A one-dimensional mixture of two Bose gases and one Fermi gas with contact repulsion

Spinless particles fill an infinite line, with ħ = 1, total density 1 and pair potentials λc δ(x − x′). We bound the ground-state energy per particle, E, at λ = 0.05, 0.1, 0.5 and 5.

Species | Density | Mass | c with A | c with B | c with C
A (boson) | 0.6 | 1 | 4 | 4 | 0
B (boson) | 0.1 | 1 | 4 | 8 | 2
C (fermion) | 0.3 | 1 | 0 | 2 | –

Bounds on E and e(γ) are rounded outwards (lower ones down, upper ones up). Gaps come from the printed numbers.

A Lieb–Liniger gas of density n, inverse mass μ and coupling g has the energy density μn³e(γ)/2, with γ = g/(μn). Here e rises from γ at weak coupling to π²/3, and is enclosed from its integral equation, at the unrounded γ. The lowest state of any symmetry is bosonic, so this is a lower bound for any set of species that share μ and g. Split H into such pieces, where the μ's of those that hold a species add to at most its 1/mass, and the g's of those that hold a pair to at most its λc. The pieces' energies add to a lower bound. Like fermions never meet, so their coupling counts as ∞.

λ | Piece | n | μ | g | γ | e(γ) ≥ | Energy
0.05 | AB | 0.7 | 0.97 | 0.2 | 0.295 | 0.23229 | 0.038643
0.05 | BC | 0.4 | 0.0273 | 0.1 | 9.16 | 2.2474 | 0.001963
0.05 | B | 0.1 | 0.0027 | 0.1 | 370 | 3.2546 | 0.000004
0.05 | C | 0.3 | 0.9727 | ∞ | ∞ | 3.2898 | 0.043200
So E ≥ 0.08381.
0.1 | AB | 0.7 | 0.96 | 0.397 | 0.591 | 0.4203 | 0.06920
0.1 | BC | 0.4 | 0.04 | 0.2 | 12.5 | 2.461 | 0.00315
0.1 | A | 0.6 | 0.04 | 0.003 | 0.125 | 0.1072 | 0.00046
0.1 | C | 0.3 | 0.96 | ∞ | ∞ | 3.289 | 0.04263
So E ≥ 0.1154. Unused coupling: AB 0.003, BB 0.203.
0.5 | AB | 0.7 | 0.997 | 2 | 2.87 | 1.316 | 0.22502
0.5 | BC | 0.4 | 0.003 | 1 | 833 | 3.274 | 0.00031
0.5 | C | 0.3 | 0.997 | ∞ | ∞ | 3.289 | 0.04427
So E ≥ 0.2696. Unused coupling: BB 1.
5 | AB | 0.7 | 1 | 20 | 28.6 | 2.8755 | 0.49315
5 | C | 0.3 | 1 | ∞ | ∞ | 3.2898 | 0.04441
So E ≥ 0.5375. Unused coupling: BB 20, BC 10.

From above, a group of species shares one Lieb–Liniger wavefunction, with μ averaged over its particles and g over its pairs. Groups that overlap are independent, and add the mean field λc n n′ for each two of their species. Separate domains divide the line; n is then the density inside one, and its energy is weighted by its share.

λ | Group | Domain (share) | n | μ | g | γ | e(γ) ≤ | Energy
0.05 | AB | 1 (1) | 0.7 | 1 | 10/49 | 0.292 | 0.23022 | 0.039483
0.05 | C | 1 (1) | 0.3 | 1 | ∞ | ∞ | 3.2899 | 0.044414
Mean field adds 0.003000, so E ≤ 0.08690.
0.1 | AB | 1 (1) | 0.7 | 1 | 20/49 | 0.583 | 0.4160 | 0.07134
0.1 | C | 1 (1) | 0.3 | 1 | ∞ | ∞ | 3.290 | 0.04442
Mean field adds 0.00600, so E ≤ 0.1218.
0.5 | A | 1 (0.85) | 12/17 | 1 | 2 | 2.83 | 1.3075 | 0.19545
0.5 | C | 1 (0.85) | 6/17 | 1 | ∞ | ∞ | 3.2899 | 0.06147
0.5 | B | 2 (0.15) | 2/3 | 1 | 4 | 6.00 | 1.9186 | 0.04264
So E ≤ 0.2996.
5 | A | 1 (0.86) | 30/43 | 1 | 20 | 28.7 | 2.8769 | 0.42010
5 | C | 1 (0.86) | 15/43 | 1 | ∞ | ∞ | 3.2899 | 0.06005
5 | B | 2 (0.14) | 5/7 | 1 | 40 | 56.0 | 3.0673 | 0.07825
So E ≤ 0.5584.

Method | λ = 0.05 | λ = 0.1 | λ = 0.5 | λ = 5
E ≥, pieces of one species (0.02 s per λ) | 0.07315 | 0.0956 | 0.2009 | 0.3624
E ≥, pieces of up to two species (0.05 s) | 0.08381 | 0.1154 | 0.2696 | 0.5375
E ≥, pieces of up to three species (0.04 s) | 0.08381 | 0.1154 | 0.2696 | 0.5375
E ≤, all independent | 0.08816 | 0.1257 | 0.3510 | 1.8625
E ≤, one group | 1.64494 | 1.6450 | 1.6450 | 1.6450
E ≤, all apart | 0.23925 | 0.3383 | 0.7540 | 1.4523
E ≤, best grouping | 0.08690 | 0.1218 | 0.2996 | 0.5584
best gap/upper bound | 3.6% | 5.3% | 10% | 3.7%